Torsional levels of 1-pentyne

Let φ be the C–C–C–C dihedral angle of 1-pentyne (SMILES C#CCCC). In cm⁻¹, on 2π-periodic functions,

H = −(d/dφ)F(d/dφ) + V, F = 1.27 + 0.32 cos φ + 0.21 cos 2φ + 0.07 cos 3φ,
V = 709 + 103 cos φ + 115 cos 2φ + 686 cos 3φ + 12 cos 4φ − 8 cos 5φ.

V was fitted to MP2/def2-TZVP energies along a relaxed scan (rms error 5 cm⁻¹), and F to the inverse reduced moment of inertia; the rounded numbers define H. Let E₀ < E₁ < … be the levels whose states are even in φ. Bound the ground level E₀ and the spacings above it, and find what they prove about the shape of 1-pentyne. All claims are about this model, not about experiment.

Bounds, including derived ones, the tabulated min U and any figure marked "at least" or "at most", are rounded outwards (lower ones down, upper ones up). Percentages come from the printed numbers.

Between 0° and 180°, V peaks at 0° (1617.0) and 120° (1284.1). The well at 62° has V = 0.957 and V″ = 6539.30, so its harmonic quantum is √(2·1.22832·6539.30) = 126.747 and its harmonic ground level 64.331. The well at 180° has V = 55.000 and V″ = 5425.00, so its harmonic quantum is √(2·1.09000·5425.00) = 108.750 and its harmonic ground level 109.375.

For any S(φ), Barta's inequality with exp S gives E₀ ≥ min U, where U = V − (FS′)′ − FS′². A cosine series S makes U a polynomial in cos φ, whose minimum is checked by Sturm's theorem.

S = 9.6 cos φ − 5.3 cos 2φ gives U ≈ 596.7 + 220.3 cos φ + 137.0 cos 2φ + 574.6 cos 3φ + 72.4 cos 4φ − 9.9 cos 5φ + 2.3 cos 6φ + 2.0 cos 7φ, with the minima 21.4 at 62° and 21.4 at 180°.

S = 7.558 cos φ − 5.205 cos 2φ − 3.956 cos 3φ gives a U with the minima 62.88 at 55°, 62.87 at 67° and 62.88 at 180°.

S = 8.688 cos φ − 5.4427 cos 2φ − 3.942 cos 3φ + 0.1496 cos 4φ gives a U with the minima 63.077 at 57°, 63.081 at 68° and 63.080 at 180°.

cosines in S | best min U found | distance to the upper bound 63.894587, relative to the zero-point energy 62.9 | time
1 | 0.9 | 100% | 80 ms
2 | 21.3 | 68% | 100 ms
3 | 62.8 | 1.7% | 200 ms
4 | 63.07 | 1.3% | 200 ms
6 | 63.851 | 0.069% | 400 ms
8 | 63.8910 | 0.0057% | 600 ms
12 | 63.89442 | 0.00027% | 1.2 s

Excited levels need another argument. Keep cos mφ for m ≤ M. Within the omitted waves H ≥ 1.05m², and only the first 5 of them couple back, so a finite matrix bounds every level from below. That floor passes E₁ only from m ≈ √(108.8/1.05) = 10.2. The upper ends are Ritz values, and the results after this table use M = 42. Rows that would repeat the one above are left out.

M | E₀ | E₁ | time
6 | [−146, 119] | [−110, 171] | 8 ms
12 | [−40, 69] | [12, 114] | 10 ms
18 | [62.5, 64.2] | [107.98, 108.98] | 20 ms
24 | [63.8883, 63.8977] | [108.8276, 108.8307] | 20 ms
30 | [63.894571, 63.894601] | [108.829417, 108.829424] | 30 ms
36 | [63.894586, 63.894587] | [108.829420, 108.829421] | 40 ms

In this table Barta's bound with 4 cosines is passed at M = 24. The lowest harmonic level, 64.331, is too high by at least 0.43.

With E₁ in [108.829420, 108.829421], the spacing E₁ − E₀ is 44.934 to 44.935. The same truncation works in the other sector, where the bounds are subtracted before rounding. Among sin mφ, the lowest level is at most 3×10⁻⁹ above E₀. E₀ is about 1220.2 below the lowest peak, at 120°.

Which levels belong to the well at 180°? A Ritz vector's residual, over the certified distance to the neighbouring levels, bounds the error in any probability (Davis–Kahan), here by 3×10⁻⁶. The weights from 120° to 180°, with its symmetric images, are:

level | energy | weight
E₀ | [63.894586, 63.894587] | ≤ 0.001
E₁ | [108.829420, 108.829421] | ≥ 0.999

So E₁ is the first of these levels to lie mostly in that range, and it is below the well's rim, 1284.1. That conformer of 1-pentyne is 44.934 to 44.935 cm⁻¹ above the ground level. Against the well at 62°, the minima alone would say 54.04, and the harmonic levels 45.04.

Gaps and ratios use the printed bounds unless stated. Intermediate decimals and uncertified values are each rounded from full precision, but the harmonic levels and the differences between wells use the printed ones.